Two qubits, and one mode with anisotropic coupling

With Pauli matrices X, Y, Z and an untruncated oscillator a, in units of a's quantum,
H = 0.5(Z₁ + Z₂) + a†a + [(0.5(X₁ − X₂) + 0.25i(Y₁ − Y₂))a† + h.c.].
Bound the ground energy E from below, by sums of squares and by constraints on the ground state's moments.

Bounds are rounded outwards (lower ones down, upper ones up). Gaps and percentages come from the printed numbers, unless stated otherwise.

H is real and commutes with Z₁Z₂(−1)^(a†a) and the relabelling (2 → 1, 1 → 2, a → −a). A Ritz state with up to 10 quanta gives E ≤ −1.60881806, which is S ≈ 0.609 below the uncoupled level at −1.000. Dropping the square A†A with A = 0.5(X₁ − X₂) + 0.25i(Y₁ − Y₂) + a leaves −0.625 + 0.75(Z₁ + Z₂) + 0.5X₁X₂ + 0.125Y₁Y₂, so E ≥ −2.1712, a gap of 0.92 S.

Any other squares A†A may be dropped too, if what remains acts on the qubits alone. Letting A combine a, a† and qubit operators of the same symmetry gives −1.6692, closing 89% of that gap. Further terms in A, the best pair first, with the runners-up in brackets:
X₁X₂a and X₁X₂a†: −1.6403, 94% closed (in their place, the pair with Z₁Z₂a would reach about −1.6468 and that with Y₁Y₂a −1.6540).

Rounded, such a certificate is H = R + Σ Qᵢⱼvᵢ†vⱼ, with Q positive semidefinite and given by its lower triangle:
v = (X₁ − X₂, i(Y₁ − Y₂), X₁Z₂ − Z₁X₂, i(Y₁Z₂ − Z₁Y₂), a, a†, X₁X₂a, X₁X₂a†),
Q = [0.292; −0.106, 0.11; 0.106, −0.033, 0.11; −0.038, 0.019, −0.019, 0.007; 0.177, 0.005, 0.017, −0.014, 0.335; 0.073, −0.12, −0.017, −0.014, 0, 0.165; −0.177, 0.017, 0.005, 0.014, −0.089, 0, 0.335; −0.073, −0.017, −0.12, 0.014, 0, 0.089, 0, 0.165].
Expanding reproduces H's terms with oscillators, here up to adjoints and relabelling:
X₁a: 0.177 + 0.073 + 0.177 + 0.073 = 0.5
iY₁a: −0.005 − 0.12 − 0.005 − 0.12 = −0.25
a†a: 0.335 + 0.165 + 0.335 + 0.165 = 1
X₁Z₂a: 0.017 − 0.017 + 0.017 − 0.017 = 0
iY₁Z₂a: 0.014 − 0.014 + 0.014 − 0.014 = 0
X₁X₂a†a: −2·0.089 + 2·0.089 = 0
What remains is R = −1.368 + 0.288(X₁X₂ + Y₁Y₂) − 0.284Z₁Z₂, whose lowest eigenvalue gives E ≥ −1.66. This short version closes 91% of the first gap.

Allowing every A that is linear in the oscillator is the same as minimizing ⟨H⟩ over moments of degree 2 with all ⟨A†A⟩ ≥ 0, and gives −1.60976. An eigenstate also has ⟨[H, O]⟩ = 0, which that optimum violates. Of the most violated cases, these four gain most, with shares from unrounded bounds:
[H, X₁a] = −0.5 + 0.25Z₁ + 0.5X₁X₂ + 0.25iX₁Y₂ − X₁a + iY₁a − 0.5(Z₁a² − Z₁a†a) has the mean 0.0073. Imposed alone, it closes 4.5% of what is left.
[H, X₁Z₂a] = −0.5Z₂ + 0.25(X₁X₂ + Z₁Z₂) + 0.5iX₁Y₂ − X₁Z₂a + iY₁Z₂a − 0.5(X₁X₂a² − X₁X₂a†a + Z₁Z₂a² − Z₁Z₂a†a) + i(X₁Y₂a² + X₁Y₂a†a) has the mean 0.0035. Imposed alone, it closes under 1% of what is left.
[H, iY₁Z₂a] = 0.25Z₂ + 0.25iY₁X₂ − 0.5(Y₁Y₂ + Z₁Z₂) + X₁Z₂a − iY₁Z₂a − 0.5i(Y₁X₂a² − Y₁X₂a†a) − Y₁Y₂a² − Y₁Y₂a†a − Z₁Z₂a² − Z₁Z₂a†a has the mean 0.0073. Imposed alone, it closes under 1% of what is left.
[H, iY₁a] = 0.25 − 0.5Z₁ + 0.5iY₁X₂ − 0.25Y₁Y₂ + X₁a − iY₁a − Z₁a² − Z₁a†a has the mean 0.0035. Imposed alone, it closes under 1% of what is left.
A ground state has ⟨O†[H, O]⟩ ≥ 0 as well, since O cannot lower its energy. One case limits the fourth moment:
O = a²: ⟨X₁a†²a − X₂a†²a + 0.5i(Y₁a†²a − Y₂a†²a) + 2a†²a²⟩ ≤ 0.

In the table O runs over the products whose commutator fits the degree, and ⟨Oᵢ†[H, Oⱼ]⟩ is a positive matrix.
constraints | moments | lower bound | gap/S | time
degree 2: squares | 19 | −1.60976 | 0.0015 | 10 ms
and [H, O] | 19 | −1.60939 | 9.4e-4 | 10 ms
and O†[H, O] | 19 | −1.60939 | 9.4e-4 | 30 ms
degree 4: squares alone | 44 | −1.60976 | 0.0015 | 30 ms
and O†[H, O] for O = a² | 44 | −1.60893 | 1.8e-4 | 20 ms
and [H, O] | 44 | −1.608867 | 8.0e-5 | 30 ms
and O†[H, O] | 44 | −1.60881834* | 4.6e-7 | 0.1 s
*Proved, but the solver was too inaccurate to tell whether these constraints give more.
Squares of degree 4 alone gain nothing, as their quartic terms cannot cancel. The solver's residuals are bounded with the ground state's ‖aᵏψ‖ ≤ 1.5ᵏ, which follows from taking those powers for O. Maximizing ⟨H⟩ under the last row's constraints gives E ≤ −1.6088178 with no trial state.

With ⟨H⟩ held below the Ritz bound, the sixth row encloses these moments of the equal mixture of ground states:
moment | first row's optimum (uncertified) | proved
⟨Z₁⟩ | −0.688 | [−0.6892, −0.6890]
⟨X₁a⟩ | −0.529 | [−0.5255, −0.5250]
⟨iY₁a⟩ | 0.261 | [0.2614, 0.2617]
⟨a²⟩ | 0.398 | [0.3941, 0.3948]
⟨a†a⟩ | 0.397 | [0.3920, 0.3927]